Local energies of the spin-(½, 1) XXZ two-leg ladder with single-ion anisotropy

Each cell n ∈ ℤ has spins aₙ and bₙ of lengths ½ and 1 (ħ = 1), and

H = Σₙ [aˣₙaˣₙ₊₁ + aʸₙaʸₙ₊₁ + bˣₙbˣₙ₊₁ + bʸₙbʸₙ₊₁ + 0.5 [aᶻₙaᶻₙ₊₁ + bᶻₙbᶻₙ₊₁ + (bᶻₙ)²] + 1.5 (aˣₙbˣₙ + aʸₙbʸₙ) + 0.75 aᶻₙbᶻₙ].

Bound the ground-state energy per cell, e, by Barta's inequality with Jastrow functions.

Bounds are rounded outwards (lower ones down, upper ones and ⟨H⟩ up), but values after ≈ are rounded to the nearest. Gaps come from the printed bounds.

Turning a₁, b₂, a₃, b₄, … by π about z leaves no positive off-diagonal element. The ground state is then nonnegative, so for any ψ > 0, e is an average of the local energy Hψ/ψ per cell over configurations, and at least its minimum. For spins of length s and z component m, put ψ = φ Π √binomial(2s, s + m). A step from m to m ± 1 then contributes s ∓ m in place of a square root. A pattern lists the sites in the order a₁, b₁, a₂, … and repeats. In patterns, +, 0 and − are m = 1, 0 and −1.

For φ = 1 the local energy is 1.5 on ↑+, −1.625 on ↑0, −0.75 on ↑−, −0.8125 on ↑+↑0, −2.625 on ↑+↑−, −2.6875 on ↑0↓+ and −4.5 on ↑−↓+, and a search of all patterns finds nothing lower than −4.5.

For φ = Πₙ u^((bᶻₙ)²), lowering aᶻₙ and raising aᶻₙ₊₁ multiplies φ by 1; lowering bᶻₙ and raising bᶻₙ₊₁, by u^(−2bᶻₙ + 2bᶻₙ₊₁ + 2); lowering aᶻₙ and raising bᶻₙ, by u^(2bᶻₙ + 1) (with the values before the move).

pattern | local energy | at u = 9/7
↑+ | 1.5 | 1.5000
↑0 | 0.125 − 0.75u − u² | −2.4923
↑− | 0.75 − 1.5u⁻¹ | −0.4167
↑+↑0 | −0.4375 − 0.375u | −0.9196
↑0↓+ | −1.5625 − 0.75u⁻¹ − 0.375u | −2.6280
↑0↓0 | −0.625 − 0.75u − u² | −3.2423
↑−↓+ | −1 − 2u⁻² − 1.5u⁻¹ | −3.3765

Each piece of the local energy depends on at most three consecutive spins, so a configuration is a path through overlapping words, and the lowest is a cycle. The table shows a few, including the lowest from a search of them all, the pattern ↑−↓+, so e ≥ −547/162 ≈ −3.3765.

For φ = Πₙ u^((bᶻₙ)²) v^(2 bᶻₙaᶻₙ₊₁), lowering aᶻₙ and raising aᶻₙ₊₁ multiplies φ by v^(−2bᶻₙ₋₁ + 2bᶻₙ); lowering bᶻₙ and raising bᶻₙ₊₁, by u^(−2bᶻₙ + 2bᶻₙ₊₁ + 2) v^(−2aᶻₙ₊₁ + 2aᶻₙ₊₂); lowering aᶻₙ and raising bᶻₙ, by u^(2bᶻₙ + 1) v^(−2bᶻₙ₋₁ + 2aᶻₙ₊₁).

pattern | local energy | at u = 8/7, v = 7/6
↑+ | 1.5 | 1.5000
↑0 | 0.125 − 0.75uv − u² | −2.1811
↑− | 0.75 − 1.5u⁻¹v³ | −1.3342
↑+↑0 | −0.4375 − 0.375uv⁻¹ | −0.8048
↑+↓− | 0.25 − 2u⁻²v² − 0.5v⁴ | −2.7605
↑0↓0 | −0.625 − 0.75uv⁻¹ − 0.5(u²v⁻² + u²v²) | −2.7284
↑−↓+ | −0.5 − 2u⁻²v⁻² − 1.5u⁻¹v⁻³ − 0.5v⁻⁴ | −2.7214
↑0↓+↑− | −0.125 − (2/3)u⁻² − u⁻¹v⁻¹ − 0.5(v⁻² + v²) − 0.25uv | −2.7667

With words of four spins, the search finds no cycle below the pattern ↑0↓+↑−, so e ≥ −2.7667.

For φ = Πₙ u^(2 aᶻₙbᶻₙ) v^(2 aᶻₙaᶻₙ₊₁) w^((bᶻₙ)²) t^(bᶻₙbᶻₙ₊₁), lowering aᶻₙ and raising aᶻₙ₊₁ multiplies φ by u^(−2bᶻₙ + 2bᶻₙ₊₁) v^(−2aᶻₙ₋₁ + 2aᶻₙ₊₂); lowering bᶻₙ and raising bᶻₙ₊₁, by u^(−2aᶻₙ + 2aᶻₙ₊₁) w^(−2bᶻₙ + 2bᶻₙ₊₁ + 2) t^(−bᶻₙ₋₁ + bᶻₙ − bᶻₙ₊₁ + bᶻₙ₊₂ − 1); lowering aᶻₙ and raising bᶻₙ, by u^(−2bᶻₙ − 1) v^(−2aᶻₙ₋₁ − 2aᶻₙ₊₁) w^(2bᶻₙ + 1) t^(bᶻₙ₋₁ + bᶻₙ₊₁).

pattern | local energy | at u = 19/23, v = 17/19, w = 14/15, t = 17/21
↑+ | 1.5 | 1.5000
↑0 | 0.125 − 0.75u⁻¹v⁻²w − w²t⁻¹ | −2.0096
↑− | 0.75 − 1.5uv⁻²w⁻¹t⁻² | −1.7806
↑+↑0 | 0.5625 − 0.375u⁻¹v⁻²wt² − t | −0.5938
↑+↓− | 0.25 − 0.5u⁻⁴v² − 2u⁻²w⁻²t³ | −2.3943
↑0↓0 | −0.125 − 0.5(u⁻²w²t⁻¹ + v² + u²w²t⁻¹) − 0.75u⁻¹v²w | −2.3592
↑0↑−↓0↓+ | 0.0625 − 0.375u⁻¹w − 0.5(t⁻¹ + u²t⁻¹) − 0.75uw⁻¹ − 0.25u²v⁻² | −2.2773
↑0↓0↓+↑− | −0.0625 − 0.125(u⁻²w²t + v⁻² + u²w²t⁻³ + u⁴v⁻²) − 0.375u⁻¹wt⁻¹ − 0.5(t + u²w⁻²t) − 0.75uw⁻¹t | −2.3432
↑0↑−↑0↓0↓+↓0 | −7/12 − (1/6)(u⁻²w²t + v⁻² + u²w²t⁻³) − 0.5(u⁻¹wt⁻¹ + uv⁻²w⁻¹) | −2.40114

With words of seven spins, the search finds no cycle below the pattern ↑0↑−↑0↓0↓+↓0, so e ≥ −2.4012.

A matrix-product state of bond dimension 32 gives e ≤ −2.144. Each row below optimizes one factor for every product of z components of its type and of even degree. Distances count places in the order above. The factors printed above were simplified, so a row of the same type can do better. A gap is the distance to −2.144 as a fraction of that bound's depth below the infinite-temperature energy of 1/3.

products | factors | e ≥ | gap | some lowest patterns | ⟨H⟩ in ψ | time
one site | 1 | −3.317 | 47% | ↑0↓0, ↑−↓+ | −1.589 | 0.01 s
pairs, distance ≤ 1 | 3 | −2.743 | 24% | ↑+↓−, ↑0↓0, ↑−↓+ | −1.632 | 0.01 s
pairs, distance ≤ 2 | 5 | −2.340 | 7.9% | ↑0↓0, ↑0↑−↓0↓+, ↑0↓0↓+↑− | −2.021 | 0.02 s
pairs, distance ≤ 3 | 7 | −2.308 | 6.6% | ↑0↓0, ↑−↓+, ↑+↑+↓−↓− | −2.042 | 0.05 s
pairs, distance ≤ 4 | 9 | −2.306 | 6.5% | ↑0↓0, ↑−↓+, ↑+↑+↓−↓− | −2.044 | 0.4 s
degree ≤ 4, distance ≤ 2 | 9 | −2.336 | 7.8% | ↑+↓−, ↑0↓0, ↑−↓+ | −2.025 | 0.04 s
degree ≤ 4, distance ≤ 3 | 19 | −2.270 | 5.1% | ↑0↓0, ↑−↓+, ↑0↓+↓0↑− | −2.041 | 0.3 s

So local energies and that state give −2.270 ≤ e ≤ −2.144. The lower bound comes from the optimized factors of the row “degree ≤ 4, distance ≤ 3”, by a separate certificate that is not printed. For comparison, locally translation-invariant density matrices on seven spins give e ≥ −2.219 (1 s), a gap of 0.075, which is 1.7 times narrower than the 0.126 of local energies. Altogether, with those density matrices, −2.219 ≤ e ≤ −2.144.